Three-index conditions on a few orbitals: chlorodiazomethane (ClCHNN) with N1–N2 at 2.3 Å, (10e, 8o)

The model geometry is planar Cs, with these bond lengths in Å: N1–N2 1.14; C–N2 1.29; C–Cl 1.72; C–H 1.08. Angles: N1–N2–C 180°, Cl–C–N2 120°, H–C–N2 120°. From there N1–N2 is set to 2.3 Å, the pieces moving rigidly. H is the Coulomb Hamiltonian of 10 electrons in the 8 natural orbitals of a ¹A′ CASSCF/cc-pVDZ solution, with 14 inner orbitals (12 a′, 2 a″) kept full. This finite model is defined by its integrals in double precision, and its lower bounds say nothing about the continuum.

Orbitals (Cs labels; main atomic weights):
1 (a′): σ(N1–N2); N2 2s 46%, N2 2p 36%
2 (a′): mainly s; N1 2s 84%, N2 2s 9%
3 (a″): π(C–N2); N2 2p 55%, C 2p 43%
4 (a″): N1 2pπ
5 (a′): in-plane π(N1–N2); N1 2p 48%, N2 2p 48%
6 (a′): in-plane π*(N1–N2); N1 2p 52%, N2 2p 45%
7 (a′): N1 2p
8 (a″): π*(C–N2); C 2p 51%, N2 2p 45%

The determinant Φ with occupations |22222000⟩ lies at −606.4063 hartree. E is H's lowest singlet eigenvalue, in millihartree (mEh) from there, and −E will be called the correlation energy. On which orbitals must T1 and T2′ be imposed to mend the DQG lower bound?

Energy bounds are rounded outwards (lower ones down, upper ones up). The gaps and percentages that follow come from the printed numbers.

⟨H⟩ is linear in the one- and two-electron density matrices (the moments), so its minimum under conditions that every state obeys is a lower bound, here certified in interval arithmetic. The minimizing moments are called the optimum. With annihilators a, occupations n = a†a and their total N, ⟨B†B⟩ ≥ 0 for any linear combination B of monomials aa (D), a†a† (Q) or a†a (G). For aaa (T1) or a†aa (T2), the three-electron terms cancel in ⟨B†B + BB†⟩ ≥ 0. T2′ is ⟨B†B + CC†⟩ ≥ 0, where C is of type a†aa and B adds single annihilators to it. The moments are spin-invariant, and obey the sum rules ⟨X(N − 10)⟩ = ⟨XS_z⟩ = 0 for X = 1 or a†a.

Full CI (606 ¹A′ functions) gives a state Ψ with the leading weights |22222000⟩ 0.514, |22220200⟩ 0.334, |22202020⟩ 0.048, |22200220⟩ 0.033, |22022002⟩ 0.025, |22020202⟩ 0.017 and occupations 1.992, 1.985, 1.895, 1.827, 1.206, 0.795, 0.192, 0.109. With such a weight, Φ may lie well above the Hartree–Fock determinant, which would make relative gaps look smaller. Another singlet lies only about 4.4 mEh higher, so an optimum may resemble a mixture of states more than Ψ. Ψ proves E ≤ −260.454 and is numerically exact, so a lower bound's gap to that is its own slack. DQG gives E ≥ −275.44 in 0.3 s, a gap of 14.986 mEh, or 5.8% of the correlation energy.

Restricted to k orbitals, T1 and T2′ are matrices with one row for each operator, or k(2k² − k + 1) spin-adapted rows. The DQG optimum, with (uncertified) occupations 1.973, 1.976, 1.872, 1.743, 1.302, 0.805, 0.182, 0.147, violates them by over 10⁻⁵ on 8 of the 28 pairs, 46 of the 56 triples and 70 of the 70 quadruples of orbitals. An eigenvalue is the least value of a condition's mean square over B with coefficients of norm 1. Each line below adds the conditions on one of the most violated sets to DQG, or on all sets of a size at once, as separate matrices.
orbitals | rows | lowest eigenvalue | E ≥ | DQG gap closed
{3,4} | 14 | −0.0057 | −275.44 | 0%
{4,7} | 14 | −0.0036 | −275.44 | 0%
{4,5,6} | 48 | −0.032 | −275.24 | 1.3%
{5,6,8} | 48 | −0.031 | −274.35 | 7.3%
{3,5,6} | 48 | −0.025 | −274.59 | 5.7%
{4,5,6,8} | 116 | −0.048 | −273.73 | 11%
{3,5,6,8} | 116 | −0.046 | −271.32 | 27%
{3,4,5,6} | 116 | −0.039 | −274.10 | 8.9%
{4,5,6,7} | 116 | −0.032 | −274.70 | 4.9%
all pairs | 392 | – | −275.41 | 0.2%
all triples | 2688 | – | −273.11 | 16%
all quadruples | 8120 | – | −268.18 | 48%

Now grow the best of those quadruples, 3 [π(C–N2)], 5 [in-plane π(N1–N2)], 6 [in-plane π*(N1–N2)] and 8 [π*(C–N2)], by adding each time the orbital that exposes the lowest eigenvalue. The DQG optimum violates T1 on the set. Take B₁ = a₈↑a₆↑a₃↑ and B₂ = a₈↑a₅↑a₃↑ (braces are anticommutators).
rounded mean of | Ψ | DQG
{B₁†, B₁} = n₃↑n₆↑n₈↑ + (1−n₃↑)(1−n₆↑)(1−n₈↑) = 1 − n₃↑ − n₆↑ − n₈↑ + n₃↑n₆↑ + n₃↑n₈↑ + n₆↑n₈↑ | 0.001 | 0.007
{B₂†, B₂} = n₃↑n₅↑n₈↑ + (1−n₃↑)(1−n₅↑)(1−n₈↑) | 0.002 | 0.002
{B₁†, B₂} = [n₃↑n₈↑ − (1−n₃↑)(1−n₈↑)]a†₆↑a₅↑ = −(1 − n₃↑ − n₈↑)a†₆↑a₅↑ | 0.000 | 0.017
In the last column the cross term's size exceeds the Cauchy–Schwarz limit √(0.007×0.002) = 0.004. For B = B₁ − B₂, ⟨B†B + BB†⟩ = 0.007 + 0.002 − 2×0.017 = −0.025, against 0.003 in Ψ.
The DQG optimum violates T2′ on the set. Take B₁ = a†₃↓a₆↑a₃↑ and B₂ = a†₃↓a₅↑a₃↑.
rounded mean of | Ψ | DQG
{B₁†, B₁} = n₃↑(1−n₃↓)n₆↑ + (1−n₃↑)n₃↓(1−n₆↑) = n₃↓ − n₃↑n₃↓ + n₃↑n₆↑ − n₃↓n₆↑ | 0.004 | 0.004
{B₂†, B₂} = n₃↑(1−n₃↓)n₅↑ + (1−n₃↑)n₃↓(1−n₅↑) | 0.003 | −0.002
{B₁†, B₂} = [n₃↑(1−n₃↓) − (1−n₃↑)n₃↓]a†₆↑a₅↑ = (n₃↑ − n₃↓)a†₆↑a₅↑ | 0.000 | 0.019
The last column's −0.002 for B₂ is already impossible, and the cross term makes it worse. For B = B₁ − B₂, ⟨B†B + BB†⟩ = 0.004 − 0.002 − 2×0.019 = −0.036, against 0.007 in Ψ. With 116 rows on {3,5,6,8} (0.4 s), E ≥ −271.32: 27% of the DQG gap is closed.

Adding orbital 1, 2, 4 or 7 would expose an eigenvalue of −0.0095, −0.0038, −0.055 or −0.0066, so 4 [N1 2pπ] is next. The previous optimum violates T1 on the enlarged set. Take B₁ = a₆↑a₄↑a₃↑ and B₂ = a₈↑a₅↑a₃↑.
rounded mean of | Ψ | optimum
{B₁†, B₁} = n₃↑n₄↑n₆↑ + (1−n₃↑)(1−n₄↑)(1−n₆↑) = 1 − n₃↑ − n₄↑ − n₆↑ + n₃↑n₄↑ + n₃↑n₆↑ + n₄↑n₆↑ | 0.343 | 0.288
{B₂†, B₂} = n₃↑n₅↑n₈↑ + (1−n₃↑)(1−n₅↑)(1−n₈↑) | 0.002 | 0.004
{B₁†, B₂} = [n₃↑ + (1−n₃↑)]a†₄↑a†₆↑a₈↑a₅↑ = a†₄↑a†₆↑a₈↑a₅↑ | −0.001 | −0.055
In the last column the cross term's size exceeds the Cauchy–Schwarz limit √(0.288×0.004) = 0.034. For B = B₁ + 4B₂, ⟨B†B + BB†⟩ = 0.288 + 16×0.004 − 8×0.055 = −0.088, against 0.367 in Ψ.
The previous optimum violates T2′ on the enlarged set. Take B₁ = a†₃↓a₆↑a₅↑ and B₂ = a†₄↓a₆↑a₅↑.
rounded mean of | Ψ | optimum
{B₁†, B₁} = (1−n₃↓)n₅↑n₆↑ + n₃↓(1−n₅↑)(1−n₆↑) = n₃↓ − n₃↓n₅↑ − n₃↓n₆↑ + n₅↑n₆↑ | 0.001 | 0.015
{B₂†, B₂} = (1−n₄↓)n₅↑n₆↑ + n₄↓(1−n₅↑)(1−n₆↑) | 0.004 | 0.001
{B₁†, B₂} = −[n₅↑n₆↑ − (1−n₅↑)(1−n₆↑)]a†₄↓a₃↓ = (1 − n₅↑ − n₆↑)a†₄↓a₃↓ | 0.000 | 0.015
In the last column the cross term's size exceeds the Cauchy–Schwarz limit √(0.015×0.001) = 0.004. For B = B₁ − B₂, ⟨B†B + BB†⟩ = 0.015 + 0.001 − 2×0.015 = −0.014, against 0.005 in Ψ. With 230 rows on {3,4,5,6,8} (0.6 s), E ≥ −269.79: 38% of the DQG gap is closed.

Adding orbital 1, 2 or 7 would expose an eigenvalue of −0.0077, −0.0030 or −0.016, so 7 [N1 2p] is next. The previous optimum violates T1 on the enlarged set. Take B₁ = a₇↓a₆↑a₅↑ and B₂ = a₇↑a₆↑a₅↓.
rounded mean of | Ψ | optimum
{B₁†, B₁} = n₅↑n₆↑n₇↓ + (1−n₅↑)(1−n₆↑)(1−n₇↓) = 1 − n₅↑ − n₆↑ − n₇↓ + n₅↑n₆↑ + n₅↑n₇↓ + n₆↑n₇↓ | 0.00443 | 0.00741
{B₂†, B₂} = n₅↓n₆↑n₇↑ + (1−n₅↓)(1−n₆↑)(1−n₇↑) | 0.00201 | 0.00471
{B₁†, B₂} = [n₆↑ + (1−n₆↑)]a†₅↑a†₇↓a₇↑a₅↓ = a†₅↑a†₇↓a₇↑a₅↓ | 0.00027 | 0.00625
In the last column the cross term's size exceeds the Cauchy–Schwarz limit √(0.00741×0.00471) = 0.00591. For B = 2B₁ − 3B₂, ⟨B†B + BB†⟩ = 4×0.00741 + 9×0.00471 − 12×0.00625 = −0.00297, against 0.03257 in Ψ.
The previous optimum violates T2′ on the enlarged set. Take B₁ = n₇↑a₅↑, B₂ = n₇↓a₅↑ and B₃ = a†₇↓a₇↑a₅↓.
rounded mean of | Ψ | optimum
{B₁†, B₁} = n₅↑n₇↑ + (1−n₅↑)n₇↑ = n₇↑ | 0.0958 | 0.0890
{B₂†, B₂} = n₅↑n₇↓ + (1−n₅↑)n₇↓ | 0.0958 | 0.0890
{B₃†, B₃} = n₅↓n₇↑(1−n₇↓) + (1−n₅↓)(1−n₇↑)n₇↓ | 0.0027 | 0.0015
{B₁†, B₂} = n₅↑n₇↑n₇↓ + (1−n₅↑)n₇↑n₇↓ = n₇↑n₇↓ | 0.0928 | 0.0813
{B₁†, B₃} = a†₇↓a₇↑a₅↓a†₅↑a†₇↑a₇↑ = −a†₅↑a†₇↓a₇↑a₅↓ | −0.0003 | −0.0062
{B₂†, B₃} = a†₅↑a†₇↓a₇↓a†₇↓a₇↑a₅↓ = a†₅↑a†₇↓a₇↑a₅↓ | 0.0003 | 0.0062
For B = B₁ − B₂ + 2B₃, the last column gives ⟨B†B + BB†⟩ = 0.0890 + 0.0890 + 4×0.0015 − 2×0.0813 − 4×0.0062 − 4×0.0062 = −0.0282, against 0.0144 in Ψ. With 402 rows on {3,4,5,6,7,8} (1.0 s), E ≥ −269.15: 42% of the DQG gap is closed.

Adding orbital 1 or 2 would expose an eigenvalue of −0.018 or −0.0085, so 1 [σ(N1–N2)] is next. With 644 rows on {1,3,4,5,6,7,8} (2.4 s), E ≥ −267.34: 54% of the DQG gap is closed.

Orbital 2 [mainly s] comes last. With 968 rows on {1,2,3,4,5,6,7,8} (6.0 s), E ≥ −261.515: 93% of the DQG gap is closed, and 1.061 mEh (0.41% of the correlation energy) is left.

Leaving one orbital out loses part of the full gain, from DQG to T1 and T2′ on all orbitals:
orbital | occupation in Ψ | E ≥ | share of the full gain lost
1 [σ(N1–N2)] | 1.992 | −267.76 | 45%
2 [mainly s] | 1.985 | −267.34 | 42%
3 [π(C–N2)] | 1.895 | −268.73 | 52%
4 [N1 2pπ] | 1.827 | −266.90 | 39%
5 [in-plane π(N1–N2)] | 1.206 | −271.26 | 70%
6 [in-plane π*(N1–N2)] | 0.795 | −271.22 | 70%
7 [N1 2p] | 0.192 | −266.48 | 36%
8 [π*(C–N2)] | 0.109 | −269.23 | 55%

So 7 of the 8 orbitals, with 67% of the rows, bring 58% of what all 8 gain.